Stark shift of methoxyallene at 3 kV/cm

Treat methoxyallene (SMILES C=C=COC), with the dihedral C–C–O–C near 160°, as a rigid rotor with principal axes a, b and c, ignoring nuclear spin and any torsion or inversion (whose tunnelling can average away a component of a real dipole). Its calculated dipole (B3LYP/def2-SVPD) is 0.88 D along the a axis, 1.06 D along the b axis and 0.26 D along the c axis. With no angular momentum about the field, a state is a function of the field's direction n = (x, y, z) in the frame (a, b, c). In GHz, with its rounded rotational constants, a coupling of 0.5034 per D·kV/cm and L = −i n×∇ on the unit sphere,

H = 33.92 L_x² + 2.276 L_y² + 2.218 L_z² − 1.33x − 1.6y − 0.39z.

Bound its lowest eigenvalue E, and how well 3 kV/cm orients the dipole. All claims are about this model, not about experiment.

Bounds, including derived ones and any figure marked "at least", are rounded outwards (lower ones down, upper ones up), and the field term's minimum is rounded down. Gaps and percentages come from the printed bounds.

The field term alone gives E ≥ −2.11684. To use the kinetic energy, take Barta's bound E ≥ min Hψ/ψ with ψ = exp(k·n). The linear part of this local energy is (4.494k_x − 1.33)x + (36.138k_y − 1.6)y + (36.196k_z − 0.39)z, and the rest is −33.92(n×k)_x² − 2.276(n×k)_y² − 2.218(n×k)_z². Cancelling the linear part, with k ≈ (0.296, 0.0443, 0.0108), proves E ≥ −0.270. The better choice k = (0.27, 0.0436, 0.0106) has

Hψ/ψ ≈ −0.11662x − 0.02438y − 0.00632z − 0.00447x² + 0.05222xy + 0.01303xz − 0.1655y² + 0.03135yz − 0.2304z².

Add 0.2343(x² + y² + z² − 1), which is zero, and complete the squares:

0.2298(x + 0.1136y + 0.02834z − 0.2537)² + 0.06583(y + 0.2269z − 0.08457)² + 0.0003254(z − 0.7541)² − 0.24975.

Done in exact fractions, this gives E ≥ −0.2498.

From above, k = (0.29, 0.044, 0.011) has |⟨n⟩| = coth 2|k| − 1/(2|k|) = 0.1913302, with |k| = 0.2935251, and energy (0.1913302/0.2935251)(2.247·0.29² + 18.069·0.044² + 18.098·0.011² − 1.33·0.29 − 1.6·0.044 − 0.39·0.011). Hence E ≤ −0.15268.

For a convergent ladder, keep the spherical harmonics up to J, and within the rest replace the field term by its minimum, about −2.11684. That lowers H and leaves only shell J + 1 coupled; higher shells lie above 2.218(J + 2)(J + 3) − 2.11684. At J = 0 the coupled levels solve E = −1.33²/[3(2.377 − E)] − 1.6²/[3(34.021 − E)] − 0.39²/[3(34.079 − E)], and the bound is the least of all these.

J | lower | Ritz (upper) | gap/|E| | time
0 | −0.26 | 0 | 170% | 6 ms
1 | −0.1532 | −0.1518 | 0.92% | 4 ms
2 | −0.1529942 | −0.1529927 | 0.00098% | 5 ms
3 | −0.15299406 | −0.15299405 | 6.5×10⁻⁶% | 7 ms

So the exponentials miss E by 63% from below and 0.21% from above, and the ladder passes them at J = 1 and J = 2. Second-order perturbation theory, −(1.33²/4.494 + 1.6²/36.138 + 0.39²/36.196)/3 = −0.15622, is too low by at least 0.0032. Harmonic libration about the field, with quanta 3.067 and 9.524, gives half their sum less 2.11684, or 4.1787, too high by at least 4.3. Taken alone, the dipole along a gives [−0.12853, −0.12852], the dipole along b gives [−0.023609, −0.023608] and the dipole along c gives [−0.0014007, −0.0014006]; their sum is too low by at least 0.00053.

E is concave in the field, and its slope against the relative field is −√(1.33² + 1.6² + 0.39²)⟨cos⟩, for the angle between dipole and field. At 2.97 and 3.03 kV/cm it is at least −0.15001 and −0.156007, against at most −0.152994 midway. So (−0.15001 + 0.152994)/0.01 ≤ √(1.33² + 1.6² + 0.39²)⟨cos⟩ ≤ (−0.152994 + 0.156007)/0.01, and for methoxyallene ⟨cos⟩ lies in [0.1409, 0.1424]. The last Ritz state has ⟨n⟩ = (0.189, 0.029, 0.007), uncertified, for a dipole along (0.628, 0.756, 0.184). The next eigenvalue of this H, 4.494 above E without a field, lies in [4.555979, 4.555981] by the last row's matrices, which is 4.70897 to 4.70898 above it.

Gaps and ratios use the printed bounds unless stated. Intermediate decimals and uncertified values are each rounded from full precision. The comparisons with E use the table's best bounds, which are tighter than the worked exponentials'.